Conditions for an energy difference from 2-RDM bounds: 8 electrons in 6 orbitals of [O=CH···H···NO]⁻ with H1 1.50 Å from C and 1.18 Å from N

The reacting complex [O=CH···H···NO]⁻, with H1 1.50 Å from C and 1.18 Å from N, in a straight line. Bond lengths in Å: N–O6 1.20. We keep 8 electrons in 6 delocalized RHF/6-31G* orbitals, named by their main parts, and freeze the other 24. Filled in the mean field: 1 = σ(H1–N) + sp(N) + σ(H1–C), 2 = sp(N) − σ(H1–C), 3 = π(N–O6), 4 = σ(H1–N) − sp(N) − σ(H1–C). Empty: 5 = π*(N–O6), 6 = σ*(C–H1–N).

H = Σ h_pq E_pq + ½ Σ (pq|rs)(E_pq E_rs − δ_qr E_ps), where E_pq = a_p†a_q + b_p†b_q, and a and b annihilate up and down electrons. Our bounds are for this finite model, defined by these rounded integrals, with h_pq = h_qp, (pq|rs) = (qp|rs) = (rs|pq) and all others zero. Repulsion integrals under 12 were replaced by their mean field. All energies are in millihartree.
h11 = −3842, h22 = −3123, h33 = −3043, h44 = −2925, h55 = −3087, h66 = −2488, h12 = −205, h14 = −321, h16 = −214, h24 = 436, h26 = −149, h35 = −467, h46 = −367
(11|11) = 669, (11|22) = 482, (11|33) = 394, (11|44) = 470, (11|55) = 512, (11|66) = 555, (22|22) = 481, (22|33) = 339, (22|44) = 453, (22|55) = 416, (22|66) = 460, (33|33) = 587, (33|44) = 333, (33|55) = 556, (33|66) = 326, (44|44) = 474, (44|55) = 398, (44|66) = 467, (55|55) = 619, (55|66) = 394, (66|66) = 621
(12|12) = 99, (13|13) = 24, (14|14) = 74, (15|15) = 62, (16|16) = 95, (24|24) = 168, (25|25) = 28, (26|26) = 63, (35|35) = 171, (45|45) = 13, (46|46) = 90, (56|56) = 14
(11|12) = 43, (11|14) = 106, (11|16) = 54, (11|24) = −94, (11|26) = 66, (11|35) = 130, (11|46) = 88, (22|12) = 36, (22|16) = 18, (22|24) = −44, (22|35) = 88, (22|46) = 22, (33|12) = 45, (33|14) = 48, (33|16) = 43, (33|24) = −102, (33|35) = −72, (33|46) = 78, (44|14) = 24, (44|16) = 37, (44|26) = −17, (44|35) = 78, (55|12) = 83, (55|14) = 66, (55|16) = 77, (55|24) = −137, (55|26) = 14, (55|35) = 33, (55|46) = 107, (66|12) = −59, (66|14) = 61, (66|16) = −35, (66|24) = 16, (66|26) = 70, (66|35) = 80
(12|16) = 54, (12|24) = −94, (12|26) = −13, (12|35) = 35, (12|46) = 50, (13|15) = 37, (13|25) = 19, (13|56) = 14, (14|16) = 25, (14|24) = −36, (14|26) = 27, (14|35) = 21, (14|46) = 47, (15|23) = 18, (15|25) = 32, (15|36) = 12, (15|56) = 23, (16|24) = −33, (16|26) = −38, (16|35) = 33, (16|46) = 38, (23|25) = 17, (24|26) = −14, (24|35) = −41, (24|46) = −104, (26|46) = 17, (35|46) = 32

Let Δ be the energy of the lowest triplet with 8 electrons less that of the lowest singlet with 8, which is a spin gap within these orbitals. The difference of two lower bounds only estimates Δ. A rigorous window takes each lower bound against the other state's upper bound, so its width is the sum of the two gaps. Which conditions narrow it? The variational 2-RDM (two-electron reduced density matrix) lower bound, or bootstrap, is a semidefinite program. Its unknowns are the one- and two-body moments (expectation values), and it minimizes ⟨H⟩ under conditions that the true state meets. The moments that it finds, the minimizer, need not be those of any state. They can be taken real, and averaged over spin rotations and the changes of orbitals' signs that leave H unchanged. For an open shell, averaging over rotations makes the program smaller but the bound weaker. We start with the sum rules ⟨N⟩ = 8, ⟨E_pq N⟩ = 8⟨E_pq⟩ and ⟨S²⟩ = 0 for the singlet, or ⟨N⟩ = 8, ⟨E_pq N⟩ = 8⟨E_pq⟩ and ⟨S²⟩ = 2 for the triplet, and with ⟨O†O⟩ ≥ 0 for every O that removes two electrons (the P condition), adds two (Q) or moves one (G). At each step we try further conditions, going on to larger ones, up to a limit, if none gains much. We shortlist them by their results, and from that list keep for both states the cheapest that narrows the window at least half as much as the best. Where a cost differs between the states we give the larger.

For orbital 1, say, α1 = a1†a1, β1 = b1†b1, α1′ = 1 − α1, n1 = E11, m1 = 2 − n1, q1 = n1 − 1, S1 is its spin, and z1, s1 and d1 project on zero, single and double occupation. Numbers are computed in floating point unless they are called proved. Proved bounds are rounded outwards. Unproved energies and gains can be off by 1 in their last digit, as we round them so that they add up. Working uses the printed numbers, an expectation value given without working uses the unrounded moments, and a 0 may be a small number rounded.

The upper bounds come from trial states. Their main configurations are given as the number of electrons in each orbital, with their weights rounded down.
With 8 electrons, the lowest singlet eigenvector is at −14558.961, with 222200 94.4%, 220220 3.8%, 222002 0.27%, 221210 0.26%, 221111 0.14%, 112220 0.14%.
With 8 electrons, the lowest triplet eigenvector is at −14432.825, with 222110 75.8%, 212210 17.8%, 221120 3.2%, 211220 1.3%, 222011 0.35%, 212111 0.30%.
They put Δ at 126.136.

Step 1. P, Q and G leave gaps of 3.467 and 6.406. So the difference of the two lower bounds has an error of −2.939, and the window on Δ has width 9.873.

We look at the singlet. We show a few of the moments, rounded, in units of 10⁻⁴. We mostly pick ones that differ a lot from the trial state's, or that a test below depends on.
moment | meaning | trial state | minimizer
d6 | σ*(C–H1–N) doubly occupied | 73 | 90
m3n6 | holes in π(N–O6) times electrons in σ*(C–H1–N) | 46 | 135
m4n5 | holes in orbital 4 times electrons in π*(N–O6) | 31 | 151
n5n6 | electrons in π*(N–O6) times electrons in σ*(C–H1–N) | 47 | 270
S5·S6 | spin correlation of π*(N–O6) and σ*(C–H1–N) | −8 | −21
E61² | a pair from orbital 1 to σ*(C–H1–N) | −771 | −937
E51E52 | electrons from orbital 1 to π*(N–O6) and from orbital 2 to π*(N–O6) | −527 | −744
Against the trial state, the minimizer changes the terms of H that move no electrons by +4.56. Among the others, it saves most on moving a pair from orbital 1 to σ*(C–H1–N) (−1.58), then two electrons from orbitals 1 and 2 to π*(N–O6) (−1.39), then a pair from orbital 2 to σ*(C–H1–N) (−1.33).
With K = n5 + n6 electrons excited, ⟨K(K − 1)⟩/⟨K⟩ would be 1 for double excitations alone. It is 1.01 in the trial state and 1.35 in the minimizer, whose excitations come in larger bunches.

To find the numbered tests, we scan thousands of simple inequalities at the minimizer, and pick a few that it breaks, favouring short ones with a large estimated gain.

Erdahl's T2 condition is ⟨O†O + OO†⟩ ≥ 0 for any sum O of products of a creator followed by two annihilators. The three-body terms cancel.
(1) This tests the amplitude for moving two electrons from orbital 4 and π*(N–O6) to π(N–O6) and σ*(C–H1–N) with the T2 operators u = b6†a5a6, v = b6†a3a6 and w = b4†a3a6, writing (u,v) for ⟨u†v + vu†⟩.
(u,u) = ⟨α5α6β6′ + α5′α6′β6⟩ = ⟨β6 + α5α6 − α5β6 − α6β6⟩ = 106 + 60 − 75 − 90 = 1
(v,v) = ⟨α3α6β6′ + α3′α6′β6⟩ = ⟨α6 − α3′α6 + α3′β6 − α6β6⟩ = 106 − 30 + 37 − 90 = 23
(w,w) = ⟨α3β4′α6 + α3′β4α6′⟩ = ⟨α3′ − α3′β4′ − α3′α6 + β4′α6⟩ = 435 − 21 − 30 + 54 = 438
(u,v) = ⟨a5†a3α6 − a5†a3β6⟩ = 0 − 7 = −7
(u,w) = ⟨−a3†b6†b4a5⟩ = −62
(v,w) = ⟨b6†b4α3′ − b6†b4α6⟩ = −41 − 6 = −47
For O = 5u + 2v + w, (O,O) = 25(1) + 4(23) + 438 + 20(−7) + 10(−62) + 4(−47) = −393, which is impossible. The trial state gives 164. Mixing in 393/557 ≈ 71% of the trial state would repair it, so alone it can close at most that much of the gap.

We look at the triplet.
moment | meaning | trial state | minimizer
d6 | σ*(C–H1–N) doubly occupied | 47 | 107
q5 | excess electrons in π*(N–O6) | 492 | 400
m3q5 | holes in π(N–O6) times excess electrons in π*(N–O6) | 492 | 500
S1·S5 | spin correlation of orbital 1 and π*(N–O6) | 10 | 27
E61² | a pair from orbital 1 to σ*(C–H1–N) | −796 | −1060
Against the trial state, the minimizer changes the terms of H that move no electrons by +4.39. Among the others, it saves most on moving a pair from orbital 1 to σ*(C–H1–N) (−2.51), then an electron from orbital 2 to σ*(C–H1–N) (−1.88), then an electron from orbital 1 to σ*(C–H1–N) (−1.81).

(2) X = m3 − q5, or 3 less the electrons in π(N–O6) and π*(N–O6), takes integer values, so X² ≥ X.
⟨X⟩ = ⟨m3 − q5⟩ = 539 − 400 = 139
⟨X²⟩ = ⟨1 + m3 + 2 z3 − s5 − 2 m3q5⟩ = 10000 + 539 + 2(7) − 9496 − 2(500) = 57
⟨½X(X − 1)⟩ = ½(57) − ½(139) = −41, which is impossible. The trial state gives 0.

(3) The spin of π*(N–O6) can couple to orbital 1 only while that holds one electron, and S1·S5 is −¾ in a singlet and ¼ in a triplet. So S1·S5 ≤ ¼ s1.
⟨¼ s1 − S1·S5⟩ = ¼(76) − 27 = −8, which is impossible. The trial state gives 4.4.

T1 is like T2, but for products of three annihilators. Braces limit O to some orbitals. Three sets in braces give the orbitals for each of O's three factors. Doublet or quartet limits O to that spin. We can ask that a few orbitals have a positive reduced density matrix, with only the electron numbers and spins that the other orbitals can complete. Its higher moments are new unknowns, shared with any other condition on those orbitals.
A condition's cost is its number of Lagrange multipliers: one for an equation or inequality, and r(r + 1)/2 for each spin block with r rows, which makes 2034 for P, Q and G. Its gain is the rise in the bound when we add it and solve again.
To search for good orbitals for a type of condition, we estimate the gains of many choices for one state, solve with up to three of the most promising, and list the best for that state. Other candidates may just take the orbitals of a numbered test. In all we solve with 20 conditions, and list 11.
condition | cost | singlet's gain | triplet's gain | error | width
(1) alone | 1 | 0.140 | 0.000 | −3.079 | 9.733
(2) alone | 1 | 0.000 | 0.556 | −2.383 | 9.317
(1) with any coefficients | 6 | 0.148 | 0.000 | −3.087 | 9.725
density matrix of {3,5} | 15 | 0.000 | 0.556 | −2.383 | 9.317
density matrix of {1,5} | 15 | 0.000 | 0.087 | −2.852 | 9.786
(3) for every choice of orbitals | 30 | 0.002 | 0.087 | −2.854 | 9.784
T2 on {4,6} | 39 | 0.000 | 0.018 | −2.921 | 9.855
quartet T2 on {1,2,3} | 45 | 0.069 | 0.000 | −3.008 | 9.804
quartet T2 on {2,4,6} | 45 | 0.000 | 0.211 | −2.728 | 9.662
density matrix of {2,4,6} | 91 | 0.055 | 1.181 | −1.813 | 8.637
T1 on {2,6}{1,2,4}{1,4,6} | 181 | 0.366 | 1.330 | −1.975 | 8.177
We keep the density matrix of {2,4,6}, and the gaps become 3.412 and 5.225.

Step 2. The triplet has the larger gap.
moment | meaning | trial state | minimizer
n6 | electrons in σ*(C–H1–N) | 212 | 274
q5 | excess electrons in π*(N–O6) | 492 | 425
m1n6 | holes in orbital 1 times electrons in σ*(C–H1–N) | 119 | 210
m3q5 | holes in π(N–O6) times excess electrons in π*(N–O6) | 492 | 506
E61² | a pair from orbital 1 to σ*(C–H1–N) | −796 | −1006

The negative eigenvalues of the whole T1 matrix, over spin orbitals, add up to −220 in those units, with most weight on products of the orbitals 456 (17%), 256 (15%), 146 (13%) and 166 (10%). Those of T2 add up to −1500, led by 2†16 (4%), 5†46 (4%), 4†45 (4%) and 6†56 (4%).

(4) X = α5 + β5 − β2′ − α3′ − β3′ takes integer values, so X(X − 1) ≥ 0.
⟨½X(X − 1)⟩ = ⟨β2′ + α3′ + β3′ + β2′α3′ + β2′β3′ − β2′α5 − β2′β5 + α3′β3′ − α3′α5 − β3′α5 − α3′β5 − β3′β5 + α5β5⟩ = 981 + 260 + 260 + 20 + 40 − 675 − 369 + 11 − 256 − 257 − 257 − 256 + 477 = −21, which is impossible. The trial state gives 0.

(5) X = m3 + n6 − m1 − q5 takes integer values, so X² ≥ X.
⟨X⟩ = ⟨m3 + n6 − m1 − q5⟩ = 520 + 274 − 131 − 425 = 238
⟨X²⟩ = ⟨1 + m1 + m3 + n6 + 2 z1 + 2 z3 − s5 + 2 d6 − 2 m1m3 + 2 m1q5 − 2 m1n6 − 2 m3q5 + 2 m3n6 − 2 q5n6⟩ = 10000 + 131 + 520 + 274 + 2(29) + 2(11) − 9470 + 2(76) − 2(42) + 2(8) − 2(210) − 2(506) + 2(60) − 2(55) = 197
⟨½X(X − 1)⟩ = ½(197) − ½(238) = −20.5, which is impossible. The trial state gives 33. So alone it can close at most 20.5/53.5 ≈ 38% of the gap.

T2′ extends T2 by letting each of its two squares add its own single annihilators, on any of the same orbitals, to O.
We solve with 25 conditions, and list 11.
condition | cost | singlet's gain | triplet's gain | error | width
(4) alone | 1 | 0.000 | 0.255 | −1.558 | 8.382
(5) alone | 1 | 0.000 | 0.060 | −1.753 | 8.577
density matrix of {1,2} | 15 | 0.008 | 0.000 | −1.821 | 8.629
T1 on {1,4,6} | 37 | 0.004 | 0.007 | −1.810 | 8.626
quartet T2 on {1,2,3} | 45 | 0.047 | 0.000 | −1.860 | 8.590
T2′ on {2,4}†{5}{2,4} | 115 | 0.000 | 0.212 | −1.601 | 8.425
T1 on {1,6}{1,2,4}{2,4,6} | 181 | 0.298 | 0.649 | −1.462 | 7.690
T1 on {1,2,4,6} | 220 | 0.575 | 0.676 | −1.712 | 7.386
density matrices of {1,2,4}, {1,5,6} and {2,4,5} | 273 | 0.617 | 1.190 | −1.240 | 6.830
quartet T2 on {1,2,4,6} | 300 | 0.316 | 0.173 | −1.956 | 8.148
T2′ on {3,5}†{1,4,6}{1,4,6} | 427 | 0.256 | 1.037 | −1.032 | 7.344
We keep T1 on {1,6}{1,2,4}{2,4,6}, and the gaps become 3.114 and 4.576.

Step 3. The triplet has the larger gap. The unit is now 10⁻⁵.
moment | meaning | trial state | minimizer
n6 | electrons in σ*(C–H1–N) | 2117 | 2762
q5 | excess electrons in π*(N–O6) | 4919 | 4225
m3q5 | holes in π(N–O6) times excess electrons in π*(N–O6) | 4919 | 5158
S5·S6 | spin correlation of π*(N–O6) and σ*(C–H1–N) | 1 | 165
E53E64 | electrons from π(N–O6) to π*(N–O6) and from orbital 4 to σ*(C–H1–N) | −3978 | −6350

(6) X = β1′ + α5 + β5 − α3′ − β3′ − β6 takes integer values, so X(X − 1) ≥ 0.
⟨½X(X − 1)⟩ = ⟨α3′ + β3′ + β6 − β1′α3′ − β1′β3′ + β1′α5 + β1′β5 − β1′β6 + α3′β3′ − α3′α5 − β3′α5 − α3′β5 − β3′β5 + α3′β6 + β3′β6 + α5β5 − α5β6 − β5β6⟩ = 2643 + 2643 + 1381 − 135 − 125 + 386 + 243 − 501 + 145 − 2604 − 2618 − 2618 − 2604 + 262 + 145 + 4840 − 745 − 855 = −117, which is impossible. The trial state gives 100. So alone it can close at most 117/217 ≈ 54% of the gap.

We solve with 29 conditions, and list 11. From a long list like this one we also drop some at random, but never the best of all for that state.
condition | cost | singlet's gain | triplet's gain | error | width
(6) alone | 1 | 0.000 | 0.031 | −1.431 | 7.659
T2 on {1,2} | 39 | 0.000 | 0.000 | −1.462 | 7.690
T1 on {5}{1,2,6}{1,2,4,6} | 141 | 0.009 | 0.236 | −1.235 | 7.445
T2 on {3,5}†{1,6}{2,4,6} | 308 | 0.143 | 1.363 | −0.242 | 6.184
T2′ on {3,5}†{1,6}{3,5} | 336 | 0.188 | 0.014 | −1.636 | 7.488
density matrix of {1,2,4,5} | 507 | 0.581 | 1.060 | −0.983 | 6.049
T2′ on {2,4,5} | 606 | 0.000 | 0.354 | −1.108 | 7.336
T1 on {1,3,4,5,6} | 875 | 0.124 | 0.372 | −1.214 | 7.194
T1 on {3,5}{1,4,5,6}{1,2,3,4,6} | 1264 | 0.221 | 0.700 | −0.983 | 6.769
all of T1 | 2695 | 1.058 | 0.778 | −1.742 | 5.854
T2′ on {2,3,4,5} | 2928 | 0.015 | 0.641 | −0.836 | 7.034
We keep T2 on {3,5}†{1,6}{2,4,6}, and the gaps become 2.971 and 3.213.

Step 4. The triplet has the larger gap. The unit is now 10⁻⁴.
moment | meaning | trial state | minimizer
d6 | σ*(C–H1–N) doubly occupied | 47 | 67
n6 | electrons in σ*(C–H1–N) | 212 | 252
m1n6 | holes in orbital 1 times electrons in σ*(C–H1–N) | 119 | 167
E64 | an electron from orbital 4 to σ*(C–H1–N) | −285 | −312
E61² | a pair from orbital 1 to σ*(C–H1–N) | −796 | −917

We solve with 13 conditions, and list 6.
condition | cost | singlet's gain | triplet's gain | error | width
density matrix of {1,2,4,6} | 507 | 1.056 | 0.996 | −0.302 | 4.132
quartet T2 on {1,2,4,5,6} | 1275 | 0.809 | 0.033 | −1.018 | 5.342
T2 on {1,2,4,6} | 2380 | 0.481 | 0.350 | −0.373 | 5.353
all of T1 | 2695 | 0.926 | 0.262 | −0.906 | 4.996
T2′ on {1,2,4,6}†{1,5,6}{1,4,5,6} | 2785 | 0.386 | 0.146 | −0.482 | 5.652
T2′ on {1,2,4,5,6}†{1,4,6}{1,2,4,5,6} | 7705 | 1.094 | 1.254 | −0.082 | 3.836
We keep the density matrix of {1,2,4,6}, and the gaps become 1.915 and 2.217. The window is narrower, but the two errors cancel less well than before.

Step 5. The triplet has the larger gap.
moment | meaning | trial state | minimizer
m2 | holes in orbital 2 | 2003 | 1959
n6 | electrons in σ*(C–H1–N) | 212 | 237
S1·S5 | spin correlation of orbital 1 and π*(N–O6) | 10 | 20
E62 | an electron from orbital 2 to σ*(C–H1–N) | 221 | 243
E53E64 | electrons from π(N–O6) to π*(N–O6) and from orbital 4 to σ*(C–H1–N) | −398 | −557

We solve with 10 conditions, and list 5.
condition | cost | singlet's gain | triplet's gain | error | width
density matrix of {1,4,5,6} | 507 | 0.818 | 1.020 | −0.100 | 2.294
T1 on {1,2,4,5,6} | 875 | 0.037 | 0.127 | −0.212 | 3.968
T2 on {1,4,5,6} | 2380 | 0.108 | 0.070 | −0.340 | 3.954
quartet T2 | 4095 | 1.592 | 0.020 | −1.874 | 2.520
T2′ on {1,3,5}†{1,3,5,6}{1,2,3,4,5} | 6468 | 1.204 | 0.130 | −1.376 | 2.798
We keep the density matrix of {1,4,5,6}, and the gaps become 1.097 and 1.197.

Step 6. The triplet has the larger gap.
moment | meaning | trial state | minimizer
m3 | holes in π(N–O6) | 492 | 524
m3n6 | holes in π(N–O6) times electrons in σ*(C–H1–N) | 30 | 69
m3q4 | holes in π(N–O6) times excess electrons in orbital 4 | 129 | 176
E42E53 | electrons from orbital 2 to orbital 4 and from π(N–O6) to π*(N–O6) | 1033 | 1090
E53E64 | electrons from π(N–O6) to π*(N–O6) and from orbital 4 to σ*(C–H1–N) | −398 | −487

We solve with 11 conditions, and list 5.
condition | cost | singlet's gain | triplet's gain | error | width
density matrix of {3,4,5,6} | 507 | 0.337 | 0.456 | +0.019 | 1.501
quartet T2 on {1,2,3,4,5} | 1275 | 0.063 | 0.000 | −0.163 | 2.231
T2 on {1,3,5,6} | 2380 | 0.237 | 0.065 | −0.272 | 1.992
all of T1 | 2695 | 0.345 | 0.065 | −0.380 | 1.884
T2′ on {1,2,3,4,5,6}†{3,5}{1,3,4,5,6} | 6789 | 0.787 | 0.234 | −0.653 | 1.273
We keep the density matrix of {3,4,5,6}, and the gaps become 0.760 and 0.741.

For comparison, P, Q and G would leave 2.129 and 4.202 with all of T1 at a cost of 2695, or 0.023 and 0.508 with all of T2′ at a cost of 30201.

For the member of the multiplet with Sz = S, which S₊ annihilates, instead of the average over rotations, P, Q and G alone would cost 5772 and leave an energy gap of 0.453 for the triplet.

For the conditions that we kept, the Lagrange multipliers write H as a constant plus terms with nonnegative expectation values (a sum-of-squares certificate, too long to print). Rounding them and the trial states, checking in exact arithmetic and rounding the result outwards proves −14559.722 ≤ E(singlet) ≤ −14558.961 and −14433.566 ≤ E(triplet) ≤ −14432.824.
So 125.395 ≤ Δ ≤ 126.898.